¹³⁷Cs in the g7/2–d5/2–d3/2–h11/2–s1/2 shell model with a quadrupole force, spin 1/2

¹³⁷Cs is modelled as five protons outside an inert ¹³²Sn core, in the finite basis of the orbits 0g7/2, 1d5/2, 1d3/2, 0h11/2 and 2s1/2 at ε = 0, 1, 2.4, 2.8 and 3 MeV. They interact only through the force −0.03 MeV·(r₁r₂/b²)² P₂(cos θ₁₂) between distinct nucleons, for oscillator orbitals of length b. Bound E, the lowest of the 462 levels with spin I = 1/2 and either parity.

Bounds are rounded outwards (lower ones down, upper ones up). Gaps come from the printed numbers.

Some diagonal elements of the interaction V, in MeV:
g7/2–g7/2, J = 0, 2, 4, 6: −0.216, −0.101, 0.072, 0.072
g7/2–d5/2, J = 1…6: −0.183, −0.092, 0.034, 0.093, 0.097, −0.078
g7/2–d3/2, J = 2…5: −0.134, 0.063, 0.053, 0.078
d5/2–d5/2, J = 0, 2, 4: −0.207, −0.021, 0.104
d5/2–d3/2, J = 1…4: −0.130, −0.014, 0.148, −0.030
d3/2–d3/2, J = 0, 2: −0.181, 0.109
Between J = 0 pairs in g7/2, d5/2, d3/2, h11/2, s1/2, V ≈ [−0.216, −0.018, −0.196, 0, 0; −0.018, −0.207, −0.064, 0, −0.291; −0.196, −0.064, −0.181, 0, −0.238; 0, 0, 0, −0.310, 0; 0, −0.291, −0.238, 0, 0].

Average over all determinants of (g7/2)⁵. Pair counts times means of the unrounded V are 10·0.031 for g7/2–g7/2. With Σε = 0, this centroid, taken without regard to spin, is 0.31.

H is the sum over 10 pairs of V + (ε₁ + ε₂)/4, whose lowest eigenvalues are at least −0.250 (J = 0⁺), −0.138 (J = 2⁺), 0.011 (J = 4⁺) and 0.035 (J = 1⁺). So E ≥ 10·(−0.250) ≥ −2.50. By Sasaki's bound one pair state holds at most (5 − 1)/2 = 2 pairs, so filling the multiplets gives E ≥ 2·(−0.250) + 8·(−0.138) ≥ −1.61.

Minimizing ⟨H⟩ over two-body density matrices that obey necessary conditions gives a lower bound. Coupled to good angular momentum, the matrix has 160 entries, with ⟨I²⟩ = 3/4. D, Q and G require ⟨O†O⟩ ≥ 0 for O = aa, a†a† and a†a, and T1 and T2 require ⟨O†O + OO†⟩ ≥ 0 for a†a†a† and a†a†a, in blocks labelled by the rank and parity of O. Where a row's optimum clearly violates a block not yet imposed, one is named.
conditions | blocks, largest size | E ≥ | gap | violated eigenvalue | time
D | 17, 9 | −0.88 | 271% | G(3⁺): −1.1 | 50 ms
DQ | 34, 9 | −0.77 | 251% | G(3⁺): −0.94 | 0.1 s
DG | 37, 14 | −0.21 | 153% | Q(4⁺): −0.086 | 0.2 s
DQG | 54, 14 | −0.19 | 149% | T2(1/2⁺): −0.17 | 0.2 s
+T1 | 81, 37 | −0.17 | 146% | T2(1/2⁺): −0.038 | 1 s
+T2 | 112, 118 | −0.13 | 139% | – | 16 s
From above, diagonalization in the better parity sector (7,451 states, 2 s) gives 0.66. So −0.13 ≤ E ≤ 0.66 MeV, with the lower bound from the +T2 row, whose own certificate isn't printed. Gaps to that upper bound are shares of 0.569 MeV, the depth of V's lowest eigenvalue.

In the trial state, the DQG certificate's squares make up its gap of 0.85 MeV (G 64%, D 27%, Q 9%). Of its 20 G blocks, these matter most. Listed, from unrounded values, are the lowest eigenvalue at the DQ optimum, the MeV lost if the block is dropped, and its squares' value in the trial state.
block | eigenvalue | loss | value
(3⁺) | −0.94 | 0.073 | 0.20
(2⁺) | −0.21 | 0.069 | 0.24
(4⁺) | −0.17 | 0.0075 | 0.03

The orbits' occupations (uncertified), and the number of pairs in the fullest J = 0 state:
optimum | g7/2 | d5/2 | d3/2 | h11/2 | s1/2 | pairs
DQ | 4.00 | 0.87 | 0.12 | <0.001 | 0.01 | 4.91
DQG | 4.88 | 0.07 | 0.05 | <0.001 | <0.001 | 1.03
+T1 | 4.90 | 0.05 | 0.05 | <0.001 | <0.001 | 1.28
+T2 | 4.91 | 0.05 | 0.04 | <0.001 | <0.001 | 1.37
diagonalization | 3.90 | 1.00 | 0.07 | 0 | 0.03 | 0.43

The lowest level of each of these spins, with the same H, has these two lower bounds and upper bound:
I | DQG | +T2 | E ≤
1/2 | −0.19 | −0.13 | 0.66
3/2 | −0.17 | −0.11 | 0.28
5/2 | −0.13 | −0.07 | 0.02
7/2 | −0.09 | −0.02 | 0.07
9/2 | −0.02 | 0.04 | 0.32
11/2 | 0.05 | 0.13 | 0.25
13/2 | 0.15 | 0.23 | 0.83
These figures can't order I = 1/2, 3/2 or 7/2 against I = 5/2. Above the I = 5/2 level, I = 11/2 lies at 0.11 to 0.32, I = 9/2 lies at 0.02 to 0.39 and I = 13/2 lies at 0.21 to 0.90 MeV.